Low levels of the Cornell potential for bottom–charm mesons, bounded by tangent power laws

In the continuum in three dimensions, H = −0.4∇² + V(r), in GeV and GeV⁻¹, for a reduced mass of 1.25, with V(r) = −0.6/r + 0.15r. A level (n,ℓ) has n radial nodes and angular momentum ℓ. Bound (0,0), (0,1), (1,0), (0,2), (2,0), (0,4), (2,1), (1,3) and (3,0), with errors relative to each level's kinetic energy.

Bounds are rounded outwards (lower ones down, upper ones up). Errors and gaps come from the printed numbers.

Here V′ = 0.6/r² + 0.15 is positive, and V″ = −1.2/r³. If V is a convex function of h(r), each tangent c + a h lies below V and bounds every level from below, by min–max. Concavity gives upper bounds. Any contact radius t is valid. The tables round the best t, and give the tangent's a and c, the level in the potential a h, and the bound that results. Errors are measured from the middle of the node count's intervals, in the last table.

For h = −1/r, rV″ + 2V′ = 0.3 is positive, so V is convex in h. Then a = 0.6 + 0.15t² and c = 0.3t. The Coulomb levels give E ≥ c − 0.625a²/N², with N = n + ℓ + 1. This is best where t³V′ = 0.6t + 0.15t³ equals 0.8N².
level | N | t | a | c | level of a h | lower | error
(0,0) | 1 | 1.05 | 0.7654 | 0.3150 | −0.3661 | −0.052 | 17%
(0,1) | 2 | 2.3 | 1.3935 | 0.6900 | −0.3034 | 0.386 | 21%
(1,0) | 2 | 2.3 | 1.3935 | 0.6900 | −0.3034 | 0.386 | 47%
(0,2) | 3 | 3.3 | 2.2335 | 0.9900 | −0.3464 | 0.643 | 18%
(2,0) | 3 | 3.3 | 2.2335 | 0.9900 | −0.3464 | 0.643 | 62%
(0,4) | 5 | 4.8 | 4.056 | 1.4400 | −0.4113 | 1.028 | 12%
(2,1) | 4 | 4.1 | 3.1215 | 1.2300 | −0.3806 | 0.849 | 58%
(1,3) | 5 | 4.8 | 4.056 | 1.4400 | −0.4113 | 1.028 | 34%
(3,0) | 4 | 4.1 | 3.1215 | 1.2300 | −0.3806 | 0.849 | 71%

For h = r², rV″ − V′ = −1.8/r² − 0.15 is negative, so V is concave in h. Then a = 0.3/t³ + 0.075/t and c = 0.075t − 0.9/t. The oscillator gives E ≤ c + M√(0.4a), with M = 4n + 2ℓ + 3. This is best where t³V′ = 0.6t + 0.15t³ equals 0.2M².
level | M | t | a | c | level of a h | upper | error
(0,0) | 3 | 1.72 | 0.10256 | −0.3943 | 0.6076 | 0.214 | 48%
(0,1) | 5 | 2.8 | 0.04045 | −0.1114 | 0.6360 | 0.525 | 21%
(1,0) | 7 | 3.7 | 0.02619 | 0.0343 | 0.7165 | 0.751 | 46%
(0,2) | 7 | 3.7 | 0.02619 | 0.0343 | 0.7165 | 0.751 | 12%
(2,0) | 11 | 5.2 | 0.016557 | 0.2169 | 0.8952 | 1.113 | 39%
(0,4) | 11 | 5.2 | 0.016557 | 0.2169 | 0.8952 | 1.113 | 6.6%
(2,1) | 13 | 5.9 | 0.014173 | 0.2900 | 0.9788 | 1.269 | 28%
(1,3) | 13 | 5.9 | 0.014173 | 0.2900 | 0.9788 | 1.269 | 16%
(3,0) | 15 | 6.5 | 0.012631 | 0.3490 | 1.0662 | 1.416 | 35%

For h = r, V″ = −1.2/r³ is negative, so V is concave in h. Then a = 0.6/t² + 0.15 and c = −1.2/t. By scaling, E ≤ c + 0.4ε(2.5a)^(2/3), where ε is a node-count bound for −∇² + r.
level | ε | t | a | c | level of a h | upper | error
(0,0) | 2.3382 | 1.57 | 0.3934 | −0.7643 | 0.9250 | 0.161 | 35%
(0,1) | 3.3613 | 2.7 | 0.2323 | −0.4444 | 0.9359 | 0.492 | 11%
(1,0) | 4.088 | 3.4 | 0.20190 | −0.3529 | 1.0366 | 0.684 | 29%
(0,2) | 4.2482 | 3.6 | 0.19630 | −0.3333 | 1.0572 | 0.724 | 4.8%
(2,0) | 5.5206 | 4.8 | 0.17604 | −0.2500 | 1.2777 | 1.028 | 21%
(0,4) | 5.7945 | 5.1 | 0.173068 | −0.23529 | 1.32591 | 1.0907 | 1.6%
(2,1) | 6.2077 | 5.5 | 0.16983 | −0.2182 | 1.4027 | 1.185 | 11%
(1,3) | 6.3322 | 5.6 | 0.16913 | −0.2143 | 1.4269 | 1.213 | 4.4%
(3,0) | 6.7868 | 6.1 | 0.166125 | −0.1967 | 1.5112 | 1.315 | 16%

A validated node count gives the true levels. They are shown with the gap between the best bounds above, the uncertified kinetic energy and mean radius, and the local power 1 + rV″/V′ there:
level | E between | envelope gap | ⟨T⟩ | ⟨r⟩ | power
(0,0) | 0.0176 and 0.0177 | 52% | 0.406 | 1.41 | −0.34
(0,1) | 0.4552 and 0.4553 | 32% | 0.331 | 2.62 | 0.26
(1,0) | 0.5712 and 0.5713 | 76% | 0.394 | 3.22 | 0.44
(0,2) | 0.7066 and 0.7067 | 23% | 0.360 | 3.56 | 0.52
(2,0) | 0.9309 and 0.9310 | 83% | 0.463 | 4.65 | 0.69
(0,4) | 1.08356 and 1.08357 | 14% | 0.445 | 5.09 | 0.73
(2,1) | 1.1321 and 1.1322 | 69% | 0.488 | 5.40 | 0.76
(1,3) | 1.1919 and 1.1920 | 38% | 0.483 | 5.58 | 0.77
(3,0) | 1.2277 and 1.2278 | 87% | 0.536 | 5.88 | 0.79

Of the eight steps between these levels in order of energy, the envelopes prove (0,0) < (0,1). Convexity in −1/r itself (Baumgartner–Grosse–Martin) puts (1,0) above (0,1), (1,3) above (0,4) and (3,0) above (2,1), in fact by 0.12, 0.11 and 0.096. Concavity in r² puts (1,0) below (0,2) and (2,1) below (1,3), in fact by 0.14 and 0.060.